Conditions for an energy difference from 2-RDM bounds: 7 electrons in 6 orbitals of O=CH···H···CH₂CH=CH₂ with H1 1.22 Å from C2 and 1.49 Å from C5

The reacting complex O=CH···H···CH₂CH=CH₂, with H1 1.22 Å from C2 and 1.49 Å from C5, in a straight line. Bond lengths in Å: C2–O 1.19. We keep 7 electrons in 6 localized ROHF/6-31G orbitals of the doublet, and freeze the other 32. Filled in the mean field: 1 = sp(O), 2 = σ(H1–C2), 3 = π(C2–O). Half filled: 4 = sp(C2) − sp(C5). Empty: 5 = π*(C2–O), 6 = σ*(H1–C2).

H = Σ h_pq E_pq + ½ Σ (pq|rs)(E_pq E_rs − δ_qr E_ps), where E_pq = a_p†a_q + b_p†b_q, and a and b annihilate up and down electrons. Our bounds are for this finite model, defined by these rounded integrals, with h_pq = h_qp, (pq|rs) = (qp|rs) = (rs|pq) and all others zero. Repulsion integrals under 5 were replaced by their mean field. All energies are in millihartree.
h11 = −3501, h22 = −2807, h33 = −3077, h44 = −1860, h55 = −2666, h66 = −1884, h12 = 25, h14 = −7, h16 = −5, h24 = −234, h26 = 53, h35 = 279, h46 = 341, h56 = 1
(11|11) = 884, (11|22) = 250, (11|33) = 580, (11|44) = 194, (11|55) = 496, (11|66) = 259, (22|22) = 615, (22|33) = 333, (22|44) = 374, (22|55) = 403, (22|66) = 594, (33|33) = 570, (33|44) = 226, (33|55) = 531, (33|66) = 332, (44|44) = 448, (44|55) = 254, (44|66) = 398, (55|55) = 561, (55|66) = 396, (66|66) = 620
(13|13) = 66, (14|14) = 6, (15|15) = 53, (16|16) = 5, (23|23) = 11, (24|24) = 76, (25|25) = 26, (26|26) = 136, (35|35) = 167, (36|36) = 7, (45|45) = 8, (46|46) = 75, (56|56) = 18
(11|14) = 21, (11|16) = −17, (11|24) = 43, (11|26) = −29, (11|35) = −213, (11|46) = −58, (22|12) = −8, (22|14) = −10, (22|16) = 11, (22|24) = 71, (22|26) = 53, (22|35) = 85, (22|46) = −62, (33|14) = 7, (33|24) = 68, (33|26) = −49, (33|35) = −95, (33|46) = −75, (44|14) = −8, (44|24) = −52, (44|26) = 12, (44|35) = 32, (44|46) = 61, (55|12) = −6, (55|24) = 91, (55|26) = −69, (55|35) = −5, (55|46) = −93, (66|12) = −6, (66|14) = −8, (66|16) = 9, (66|24) = 44, (66|26) = 73, (66|35) = 75, (66|46) = −43
(13|15) = −57, (14|16) = −5, (14|35) = −7, (15|25) = −7, (16|35) = 8, (23|25) = 16, (23|34) = 6, (23|36) = −7, (23|45) = 9, (23|56) = −12, (24|26) = −39, (24|35) = 27, (24|46) = −64, (25|34) = 8, (25|36) = −11, (25|45) = 14, (25|56) = −18, (26|35) = −22, (26|46) = 25, (34|36) = −5, (34|56) = −6, (35|46) = −18, (36|45) = −6, (36|56) = 10, (45|56) = −11

Let Δ be the energy of the lowest triplet with 8 electrons less that of the lowest doublet with 7, which is the energy of attaching an electron within these orbitals. The difference of two lower bounds only estimates Δ. A rigorous window takes each lower bound against the other state's upper bound, so its width is the sum of the two gaps. Which conditions narrow it? The variational 2-RDM (two-electron reduced density matrix) lower bound, or bootstrap, is a semidefinite program. Its unknowns are the one- and two-body moments (expectation values), and it minimizes ⟨H⟩ under conditions that the true state meets. The moments that it finds, the minimizer, need not be those of any state. They can be taken real, and averaged over spin rotations. For an open shell, averaging over rotations makes the program smaller but the bound weaker. We start with the sum rules ⟨N⟩ = 7, ⟨E_pq N⟩ = 7⟨E_pq⟩ and ⟨S²⟩ = ¾ for the doublet, or ⟨N⟩ = 8, ⟨E_pq N⟩ = 8⟨E_pq⟩ and ⟨S²⟩ = 2 for the triplet, and with ⟨O†O⟩ ≥ 0 for every O that removes two electrons (the P condition), adds two (Q) or moves one (G). At each step we try further conditions, going on to larger ones, up to a limit, if none gains much. We shortlist them by their results, and from that list keep for both states the cheapest that narrows the window at least three quarters as much as the best. Where a cost differs between the states we give the larger.

For orbital 1, say, n1 = E11, m1 = 2 − n1, q1 = n1 − 1, S1 is its spin, and z1, s1 and d1 project on zero, single and double occupation. Numbers are computed in floating point unless they are called proved. Proved bounds are rounded outwards. Unproved energies and gains can be off by 1 in their last digit, as we round them so that they add up. Working uses the printed numbers, an expectation value given without working uses the unrounded moments, and a 0 may be a small number rounded.

The upper bounds come from trial states. Their main configurations are given as the number of electrons in each orbital, with their weights rounded down.
With 7 electrons, the lowest doublet eigenvector is at −12614.492, with 222100 93.8%, 220120 3.9%, 212101 0.75%, 202102 0.52%, 221110 0.25%, 211210 0.13%.
With 8 electrons, the lowest triplet eigenvector is at −12416.888, with 222110 92.0%, 212210 5.4%, 212111 1.1%, 202112 0.43%, 222011 0.40%, 211220 0.15%.
They put Δ at 197.604.

Step 1. P, Q and G leave gaps of 6.807 and 5.035. So the difference of the two lower bounds has an error of +1.772, and the window on Δ has width 11.842.

We look at the doublet. We show a few of the moments, rounded, in units of 10⁻⁴. We mostly pick ones that differ a lot from the trial state's, or that a test below depends on.
moment | meaning | trial state | minimizer
d6 | σ*(H1–C2) doubly occupied | 57 | 122
m2n6 | holes in σ(H1–C2) times electrons in σ*(H1–C2) | 328 | 493
S2·S4 | spin correlation of σ(H1–C2) and orbital 4 | −36 | −107
S3·S4 | spin correlation of π(C2–O) and orbital 4 | −6 | 119
S4·S5 | spin correlation of orbital 4 and π*(C2–O) | 6 | 117
S4·S6 | spin correlation of orbital 4 and σ*(H1–C2) | −45 | −106
E62 | an electron from σ(H1–C2) to σ*(H1–C2) | 59 | 48
Against the trial state, the minimizer changes the terms of H that move no electrons by +11.70. Among the others, it saves most on moving an electron from σ(H1–C2) to σ*(H1–C2) (−4.73), then a pair from σ(H1–C2) to σ*(H1–C2) (−3.99), then an electron from σ(H1–C2) to orbital 4 (−2.43).

To find the numbered tests, we scan thousands of simple inequalities at the minimizer, and pick a few that it breaks, favouring short ones with a large estimated gain.

(1) An odd number of electrons in σ(H1–C2), orbital 4 and σ*(H1–C2) leaves a net spin. With Y = m2 − q4 − n6 and T = S2 + S4 + S6, Y + 2Tz is odd, so its square is at least 1, and averaging over rotations gives 3Y² + 4T² ≥ 3.
⟨Y²⟩ = ⟨1 + m2 + n6 + 2 z2 − s4 + 2 d6 − 2 m2q4 − 2 m2n6 + 2 q4n6⟩ = 10000 + 296 + 256 + 2(124) − 9866 + 2(122) − 2(58) − 2(493) + 2(−18) = 40
⟨T²⟩ = ⟨¾ s2 + ¾ s4 + ¾ s6 + 2 S2·S4 + 2 S2·S6 + 2 S4·S6⟩ = ¾(49) + ¾(9866) + ¾(12) + 2(−107) + 2(1) + 2(−106) ≈ 7021
⟨3Y² + 4T² − 3⟩ = 3(40) + 4(7021) − 30000 = −1796, which is impossible. The trial state gives 91.

(2) W = S4·S6 − S2·S6 vanishes unless σ*(H1–C2) has an unpaired electron. If only orbital 4 has one too, W ≥ −¾, and if only 2 has, W ≥ −¼. If both have, W is 0 in the quartet and ±½√3 in the doublets. So, rounding down, W ≥ −⅞ s6.
⟨⅞ s6 + S4·S6 − S2·S6⟩ = ⅞(12) + (−106) − 1 = −96.5, which is impossible. The trial state gives 23.7.

We look at the triplet.
moment | meaning | trial state | minimizer
d6 | σ*(H1–C2) doubly occupied | 45 | 119
q4 | excess electrons in orbital 4 | 528 | 657
z2 | σ(H1–C2) empty | 48 | 96
S2·S5 | spin correlation of σ(H1–C2) and π*(C2–O) | 166 | 195
E62² | a pair from σ(H1–C2) to σ*(H1–C2) | −1272 | −1788
Against the trial state, the minimizer changes the terms of H that move no electrons by +5.42. Among the others, it saves most on moving a pair from σ(H1–C2) to σ*(H1–C2) (−7.02).

(3) The spin of π*(C2–O) can couple to σ(H1–C2) only while that holds one electron, and S2·S5 is −¾ in a singlet and ¼ in a triplet. So S2·S5 ≤ ¼ s2.
⟨¼ s2 − S2·S5⟩ = ¼(648) − 195 = −33, which is impossible. The trial state gives 5.6.

Erdahl's T1 condition is ⟨O†O + OO†⟩ ≥ 0 for any sum O of products of three annihilators. The three-body terms cancel. T2 is like T1, but for products of a creator followed by two annihilators. T2′ extends T2 by letting each of its two squares add its own single annihilators, on any of the same orbitals, to O. Braces limit O to some orbitals. Three sets in braces give the orbitals for each of O's three factors. Doublet or quartet limits O to that spin. We can ask that a few orbitals have a positive reduced density matrix, with only the electron numbers and spins that the other orbitals can complete. Its higher moments are new unknowns, shared with any other condition on those orbitals.
A condition's cost is its number of Lagrange multipliers: one for an equation or inequality, and r(r + 1)/2 for each spin block with r rows, which makes 2034 for P, Q and G. Its gain is the rise in the bound when we add it and solve again.
To search for good orbitals for a type of condition, we estimate the gains of many choices for one state, solve with up to three of the most promising, and list the best for that state. Other candidates may just take the orbitals of a numbered test. In all we solve with 13 conditions, and list 7.
condition | cost | doublet's gain | triplet's gain | error | width
(1) alone | 1 | 1.407 | 0.175 | +0.540 | 10.260
density matrix of {2,5} | 15 | 0.000 | 0.421 | +2.193 | 11.421
T1 on {2,4,6} | 37 | 2.120 | 1.704 | +1.356 | 8.018
T2′ on {4}†{3}{5} | 37 | 0.839 | 0.000 | +0.933 | 11.003
quartet T2 on {2,4,6} | 45 | 1.713 | 0.272 | +0.331 | 9.857
density matrix of {2,4,6} | 104 | 2.361 | 2.001 | +1.412 | 7.480
(2) for every choice of orbitals | 120 | 0.925 | 0.007 | +0.854 | 10.910
We keep T1 on {2,4,6}, and the gaps become 4.687 and 3.331.

Step 2. The doublet has the larger gap.
moment | meaning | trial state | minimizer
d5 | π*(C2–O) doubly occupied | 411 | 451
S3·S4 | spin correlation of π(C2–O) and orbital 4 | −6 | −40
S4·S5 | spin correlation of orbital 4 and π*(C2–O) | 6 | 91
E62² | a pair from σ(H1–C2) to σ*(H1–C2) | −1465 | −1655
E52E43 | electrons from σ(H1–C2) to π*(C2–O) and from π(C2–O) to orbital 4 | −101 | −392

The negative eigenvalues of the whole T1 matrix, over spin orbitals, add up to −856 in those units, with most weight on products of the orbitals 345 (23%), 236 (14%), 445 (12%) and 246 (7%). Those of T2 add up to −3764, led by 5†45 (7%), 5†35 (6%), 4†35 (6%) and 5†26 (5%).

(4) The spin of orbital 4 can couple to π*(C2–O) only while that holds one electron. So S4·S5 ≤ ¼ s5.
⟨¼ s5 − S4·S5⟩ = ¼(48) − 91 = −79, which is impossible. The trial state gives 7.2.

We solve with 10 conditions, and list 6.
condition | cost | doublet's gain | triplet's gain | error | width
(4) alone | 1 | 0.142 | 0.000 | +1.214 | 7.876
density matrix of {4,5} | 15 | 0.147 | 0.025 | +1.234 | 7.846
quartet T2 on {2,3}†{2,5}{3,5} | 21 | 0.072 | 0.000 | +1.284 | 7.946
T1 on {3,4,5} | 37 | 0.163 | 0.020 | +1.213 | 7.835
T1 on {2,4}{3,5}{4,6} | 126 | 1.094 | 0.214 | +0.476 | 6.710
T2′ on {3,5}†{2,6}{2,6} | 139 | 0.026 | 0.266 | +1.596 | 7.726
We keep T1 on {2,4}{3,5}{4,6}, and the gaps become 3.593 and 3.117.

Step 3. The doublet has the larger gap. The unit is now 10⁻⁵.
moment | meaning | trial state | minimizer
m2n6 | holes in σ(H1–C2) times electrons in σ*(H1–C2) | 3277 | 3821
m3n5 | holes in π(C2–O) times electrons in π*(C2–O) | 16525 | 17265
S3·S4 | spin correlation of π(C2–O) and orbital 4 | −60 | −538
S4·S5 | spin correlation of orbital 4 and π*(C2–O) | 59 | 1072
E62² | a pair from σ(H1–C2) to σ*(H1–C2) | −14648 | −15692

(5) An odd number of electrons in sp(O), π(C2–O), orbital 4 and π*(C2–O) leaves a net spin. With Y = m1 + m3 − q4 − n5 and T = S1 + S3 − S4 + S5, Y + 2Tz is odd, so 3Y² + 4T² ≥ 3.
⟨Y²⟩ = ⟨1 + m1 + m3 + n5 + 2 z1 + 2 z3 − s4 + 2 d5 + 2 m1m3 − 2 m1q4 − 2 m1n5 − 2 m3q4 − 2 m3n5 + 2 q4n5⟩ = 100000 + 211 + 8813 + 9267 + 2(96) + 2(4138) − 99440 + 2(4453) + 2(34) − 2(117) − 2(394) − 2(346) − 2(17265) + 2(252) = 553
⟨T²⟩ = ⟨¾ s1 + ¾ s3 + ¾ s4 + ¾ s5 + 2 S1·S3 − 2 S1·S4 + 2 S1·S5 − 2 S3·S4 + 2 S3·S5 − 2 S4·S5⟩ = ¾(20) + ¾(537) + ¾(99440) + ¾(362) + 2(3) − 2(−13) + 2(−3) − 2(−538) + 2(−232) − 2(1072) ≈ 73763
⟨3Y² + 4T² − 3⟩ = 3(553) + 4(73763) − 300000 = −3289, which is impossible. The trial state gives 1608. Mixing in 3289/4897 ≈ 67% of the trial state would repair it, so alone it can close at most that much of the gap.

(6) X = m2 − n6, or 2 less the electrons in σ(H1–C2) and σ*(H1–C2), takes integer values, so X² ≥ X.
⟨X⟩ = ⟨m2 − n6⟩ = 2879 − 2258 = 621
⟨X²⟩ = ⟨m2 + n6 + 2 z2 + 2 d6 − 2 m2n6⟩ = 2879 + 2258 + 2(872) + 2(657) − 2(3821) = 553
⟨½X(X − 1)⟩ = ½(553) − ½(621) = −34, which is impossible. The trial state gives 88.

We solve with 31 conditions, and list 11. From a long list like this one we also drop some at random, but never the best of all for that state.
condition | cost | doublet's gain | triplet's gain | error | width
(5) alone | 1 | 0.058 | 0.000 | +0.418 | 6.652
(6) for every choice of orbitals | 15 | 0.015 | 0.000 | +0.461 | 6.695
density matrix of {2,6} | 15 | 0.015 | 0.028 | +0.489 | 6.667
T1 on {3,4,5} | 37 | 0.168 | 0.123 | +0.431 | 6.419
T1 on {3,5,6} | 37 | 0.000 | 0.150 | +0.626 | 6.560
density matrix of {2,4,5} | 104 | 0.214 | 0.202 | +0.464 | 6.294
T1 on {2,4,5,6} | 220 | 0.591 | 0.425 | +0.310 | 5.694
T2 on {2,5}†{3,5}{2,4,5} | 308 | 0.313 | 0.000 | +0.163 | 6.397
T2 on {3,5}†{5,6}{2,3,4,5} | 570 | 0.355 | 0.131 | +0.252 | 6.224
quartet T2 on {2,4,5,6}†{2,4,5,6}{3,4,5,6} | 820 | 0.613 | 0.001 | −0.136 | 6.096
T1 on {2,3,4,5,6} | 875 | 1.830 | 1.371 | +0.017 | 3.509
We keep T1 on {2,3,4,5,6}, and the gaps become 1.763 and 1.746.

Step 4. The doublet has the larger gap. The unit is now 10⁻⁴.
moment | meaning | trial state | minimizer
m1 | holes in sp(O) | 16 | 30
m2n5 | holes in σ(H1–C2) times electrons in π*(C2–O) | 59 | 111
n5n6 | electrons in π*(C2–O) times electrons in σ*(H1–C2) | 32 | 70
E51² | a pair from sp(O) to π*(C2–O) | −503 | −646
E62² | a pair from σ(H1–C2) to σ*(H1–C2) | −1465 | −1511

We solve with 12 conditions, and list 6.
condition | cost | doublet's gain | triplet's gain | error | width
quartet T2 on {3,5}†{2,4,5,6}{3,4,5,6} | 210 | 0.042 | 0.000 | −0.025 | 3.467
density matrices of {1,2,4}, {1,2,6}, {1,4,6} and {2,3,5} | 416 | 0.042 | 0.319 | +0.294 | 3.148
T1 on {1,2,3,4,5} | 875 | 0.167 | 0.000 | −0.150 | 3.342
T2′ on {1,2,3,4}†{5}{2,4,5,6} | 898 | 0.184 | 0.052 | −0.115 | 3.273
density matrices of {2,3,4,6} and {2,4,5,6} | 1692 | 0.720 | 1.382 | +0.679 | 1.407
T2′ on {1,2,3,4,5,6}†{5,6}{4,5,6} | 2001 | 0.313 | 0.484 | +0.188 | 2.712
We keep the density matrices of {2,3,4,6} and {2,4,5,6}, and the gaps become 1.043 and 0.364. The window is narrower, but the two errors cancel less well than before.

For comparison, P, Q and G would leave 1.384 and 1.647 with all of T1 at a cost of 2695, or 0.118 and 0.231 with all of T2′ at a cost of 30201.

For the member of the multiplet with Sz = S, which S₊ annihilates, instead of the average over rotations, P, Q and G alone would cost 5772 and leave an energy gap of 2.754 for the doublet and 0.093 for the triplet.

For the conditions that we kept, the Lagrange multipliers write H as a constant plus terms with nonnegative expectation values (a sum-of-squares certificate, too long to print). Rounding them and the trial states, checking in exact arithmetic and rounding the result outwards proves −12615.536 ≤ E(doublet) ≤ −12614.491 and −12417.253 ≤ E(triplet) ≤ −12416.888.
So 197.238 ≤ Δ ≤ 198.648.